A one-dimensional complex A₃B₂ with contact forces

The real line holds three bosons A of mass 3 and charge −1 and two bosons B of mass 4 and charge 1. H = Σpᵢ²/2mᵢ + Σgᵢⱼδ(xᵢ − xⱼ) over ten pairs (ħ = 1), with the charges' products g(AA) = 1, g(AB) = −1 and g(BB) = 1. Is A₃B₂ stable, and where is the bottom E of its spectrum?

Decimal bounds, including those on the margin of stability, are rounded outwards (lower ones down, upper ones up). Percentages come from the printed bounds.

A pair of reduced mass μ has the cusp exp(−κ|x|), with κ = −μg: κ(AA) = −1 × 3/2 = −3/2, κ(AB) = 1 × 12/7 = 12/7 and κ(BB) = −1 × 2 = −2. So AB is bound at −½ × 12/7 × 1 = −6/7.

Hall–Post: the internal kinetic energy is the sum of the pairs' relative ones with weights (mᵢ + mⱼ)/17, and each weight divides that pair's energy. Dropping the AA and BB repulsion leaves E ≥ −6 × (6/7)/(7/17) = −612/49 ≥ −12.4898.

Barta: E is at least the least Hψ/ψ of any positive ψ. The product ψ of the ten cusps cancels every δ, and decays in each gap at the rate a = Σκ of the pairs spanning it. With vᵢ = −∂ᵢ ln ψ/mᵢ, the six orderings up to reflection have
ordering | a | v | Hψ/ψ = −Σ½mv² | probability, rounded to sum to 1
AAABB | 3/7, 27/7, 72/7, 22/7 | −1/7, −8/7, −15/7, 25/14, 11/14 | −3/98 − 96/49 − 675/98 − 625/98 − 121/98 = −808/49 | 0.0001
AABAB | 3/7, 27/7, 1/7, 22/7 | −1/7, −8/7, 13/14, −1, 11/14 | −3/98 − 96/49 − 169/98 − 3/2 − 121/98 = −316/49 | 0.0073
AABBA | 3/7, 27/7, 1/7, 3/7 | −1/7, −8/7, 13/14, −1/14, 1/7 | −3/98 − 96/49 − 169/98 − 1/98 − 3/98 = −184/49 | 0.0539
ABAAB | 3/7, 1/7, 1/7, 22/7 | −1/7, 1/14, 0, −1, 11/14 | −3/98 − 1/98 − 3/2 − 121/98 = −136/49 | 0.1983
ABABA | 3/7, 1/7, 1/7, 3/7 | −1/7, 1/14, 0, −1/14, 1/7 | −3/98 − 1/98 − 1/98 − 3/98 = −4/49 | 0.7269
BAAAB | 22/7, 1/7, 1/7, 22/7 | −11/14, 1, 0, −1, 11/14 | −121/98 − 3/2 − 3/2 − 121/98 = −268/49 | 0.0135
The least value, in AAABB, proves E ≥ −808/49 ≥ −16.4898. The probabilities go as 1/Πa, halved for ABABA and BAAAB with no separate mirror image, and averaging with their unrounded values gives E ≤ −0.9347.

The v need not be a gradient. Squaring ∂ᵢ + mᵢvᵢ proves E ≥ −max Σ½mv² whenever the separation speeds of two neighbours, before and after their exchange, add up to at least −2g: −2 for AA, 2 for AB and −2 for BB. The optimum rounds to this, with v reversed and negated in mirror images.
ordering | v | Σ½mv²
AAABB | 0, −0.11, −1.11, 0.91, 0 | 3.5225
AABAB | −0.13, −1.13, 0.04, 0.02, 0.89 | 3.5287
AABBA | −0.04, −1.04, 0.62, −0.38, 0.75 | 3.52615
ABAAB | −0.86, −0.29, 0.54, −0.46, 0.87 | 3.5462
ABABA | −1.01, −0.34, 0, 0.34, 1.01 | 3.5227
BAAAB | −0.61, 0.82, 0, −0.82, 0.61 | 3.5056
In AABBA, for instance, AA has 2 × (−1) = −2, AB has 1.66 + 0.34 = 2 with ABABA, BB has 2 × (−1) = −2 and BA has 1.13 + 0.87 = 2 with AABAB. Hence E ≥ −3.5462.

For an upper bound, let the rate in a gap depend freely on the two groups that it separates: a = 1.6 for A–A₂B₂, 3.3 for B–A₃B, 4.4 for A₂–AB₂, 2 for AB–A₂B and 8.2 for B₂–A₃.
ordering | probability, rounded to sum to 1 | v | Σ½mv² | contacts Σga
AAABB | 0.0293 | −8/15, −14/15, −19/15, 1.225, 0.825 | 8.503 | 1.6 + 4.4 − 8.2 + 3.3 = 1.1
AABAB | 0.1204 | −8/15, −14/15, 0.6, −13/30, 0.825 | 4.096 | 1.6 − 4.4 − 2 − 3.3 = −8.1
AABBA | 0.2482 | −8/15, −14/15, 0.6, 0.1, 8/15 | 2.900 | 1.6 − 4.4 + 2 − 1.6 = −2.4
ABAAB | 0.2648 | −8/15, −0.1, 0, −13/30, 0.825 | 2.090 | −1.6 − 2 + 2 − 3.3 = −4.9
ABABA | 0.2731 | −8/15, −0.1, 0, 0.1, 8/15 | 0.8933 | −1.6 − 2 − 2 − 1.6 = −7.2
BAAAB | 0.0642 | −0.825, 13/30, 0, −13/30, 0.825 | 3.286 | −3.3 + 2 + 2 − 3.3 = −2.6
The unrounded entries give E ≤ −2.4981, and sums of 3, 8 and 24 such functions, with identical particles told apart and then symmetrized, give −2.6119, −2.6934 and −2.7366 (10 s).

Against E ≤ −2.7366, relative gaps are 356% for Hall–Post, 503% for Barta and 29% for the unrounded v, whose bound is −3.5273 (20 ms). Dropping the AA repulsion lowers that to −5.652. Dropping the BB repulsion lowers that to −4.348. Uncertified, the optimum's multipliers (and the trial state) give probability 0.178 (0.250) to ABAAB, 0.277 (0.234) to AABBA and 0.102 (0.219) to ABABA, the trial state's three likeliest orderings, while ⟨δ⟩ is 0.18 (0.47) for AA, 1.30 (1.24) for AB and 0.21 (0.58) for BB.

The same bound on the fragments gives thresholds of at least −2.7194 for A + A₂B₂, at least −2.3133 for AB + A₂B, at least −1.8355 for B + A₃B, at least −1.6021 for A₂ + AB₂ and 0 for B₂ + A₃. So A₃B₂ is stable, by at least 0.0172, or about 0.63% of |E|.